Ground-state energy in 8 dimensions of matter with the Riesz repulsion 1/r¹⁶

Identical classical particles lie in 8 dimensions at mean density 1, with the pair energy v(r) = 1/r¹⁶. Bound e₀, the infimum of the energy per particle e over all periodic configurations, with any cell and any number of particles in it.

Bounds are rounded outwards (lower ones down, upper ones up). Gaps come from the printed bounds, and shares of the slack are rounded so that they add up.

The potential is a mixture of Gaussians, v = ∫ exp(−τr²) dμ with dμ = τ⁷ dτ/Γ(8). Each is positive and has a positive transform, so it contributes at least the larger of 0 and [(π/τ)⁴ − 1]/2. So split v at τ = π into the narrow part s = Γ(8, πr²)/(Γ(8) r¹⁶) and the wide part w, with ŵ(k) = ∫₀^π (π/τ)⁴ exp(−π²k²/τ) dμ. Poisson summation gives
e = b + ½ Σ n s(r) + ½ Σ m ŵ(k),
where n is the mean number of partners at distance r, m ≥ 0 is the Bragg intensity at |k| > 0 (1 for each reciprocal vector of a lattice), and transforms use exp(−2πik·x). Both sums are nonnegative, as in Onsager's argument, so e₀ ≥ b = [ŵ(0) − w(0)]/2 ≈ (0.47066 − 0.23533)/2, which rounds down to 0.11766.

Crystals, with both sums taken over all shells and their tails bounded:
crystal | first two r (n) | ½ Σ n s | first two k (m) | ½ Σ m ŵ | e, at most
E₈ | 1.414 (240), 2 (2160) | 0.3312 | 1.414 (240), 2 (2160) | 0.0392 | 0.4881
D₈ | 1.297 (112), 1.834 (1136) | 0.7370 | 1.091 (16), 1.542 (368) | 0.0604 | 0.9151
A₈ | 1.233 (72), 1.743 (756) | 1.139144 | 1.082 (18), 1.431 (72) | 0.069003 | 1.3259
D₈* | 1.091 (16), 1.542 (368) | 2.0223 | 1.297 (112), 1.834 (1136) | 0.0562 | 2.1962
A₈* | 1.082 (18), 1.431 (72) | 2.587340 | 1.233 (72), 1.743 (756) | 0.065103 | 2.7702
ℤ⁸ | 1 (16), 1.414 (112) | 8.041995 | 1 (16), 1.414 (112) | 0.106546 | 8.2663
Carried to more digits, the first has e ≤ 0.4880418.

The sums can't both be small. For any radial Schwartz function g, Σ n g(r) − Σ m ĝ(k) = ĝ(0) − g(0), so g ≤ s and ĝ ≥ −ŵ give Cohn and Kumar's bound e₀ ≥ b + [ĝ(0) − g(0)]/2. One shell, the same in r and k, satisfies this identity for every cubic in x = πr² times e⁻ˣ if x² − 9x + 15 = 0 and n = m = eˣ/((1/2)x − 1). The larger root is x = 6.791, so r = 1.4703 and n = 371.5. A cubic can thus gain at most (371.5/2)(0.001321 + 0.0001855), which rounds up to 0.280. With x = πr² and y = πk², the transform takes x, x², x³ times e⁻ˣ to 4 − y, 20 − 10y + y², 120 − 90y + 18y² − y³ times e⁻ʸ. So
g = (0.57 + 0.0845x + 0.0888x² − 0.013x³) e⁻ˣ has
ĝ = (1.124 + 0.1975y − 0.1452y² + 0.013y³) e⁻ʸ.
Interval arithmetic proves both inequalities for this pair, which gains 0.277: e₀ ≥ 0.394.

Optimized polynomials, verified in the same way. Gaps are relative to the upper bound. The shells (uncertified) are the first with a weight over 0.001 in the relaxed optimum, the cheapest n, m ≥ 0 that obey Poisson's formula to that degree. No configuration need have them.
degree | r (n) | k (m) | lower bound | gap | seconds
3 | 1.47 (372) | 1.47 (372) | 0.3974 | 19% | 0.07
7 | 1.425 (262), 2.075 (3546) | 1.425 (262), 2.075 (3546) | 0.4696 | 3.8% | 0.1
11 | 1.417 (245), 2.02 (2488) | 1.417 (245), 2.02 (2488) | 0.48362 | 0.91% | 0.1
19 | 1.414 (240), 2.002 (2187) | 1.414 (240), 2.002 (2187) | 0.487708 | 0.068% | 0.2
31 | 1.414 (240), 2 (2161) | 1.414 (240), 2 (2161) | 0.4880287 | 0.0027% | 0.3
So 0.4880287 ≤ e₀ ≤ 0.4880418. Cohn, Kumar, Miller, Radchenko and Viazovska proved the E₈ lattice optimal for every Gaussian, so it is the true ground state here.

On the E₈ crystal, the slack n (s − g)/2 or m (ŵ + ĝ)/2 of the last g is shared as under 0.1% at r = 1.414, 0.1% at r = 2, 0.2% at r = 2.449, under 0.1% at k = 1.414, under 0.1% at k = 2, 0.2% at k = 2.449 and 99.5% farther out.

With the g of degree 31, Σ n (s − g) is at most twice the gap of 1.31×10⁻⁵ in any configuration at least as good as the best crystal here. For r ≤ 1.15, s − g ≥ 0.065, so a particle averages at most 0.00041 partners there, where an ideal gas has 12. For r ≤ 1.25, s − g ≥ 0.0092, so a particle averages at most 0.0029 partners there, where an ideal gas has 24. For 1.55 ≤ r ≤ 1.75, s − g ≥ 0.00013, so a particle averages at most 0.21 partners there, where an ideal gas has 222.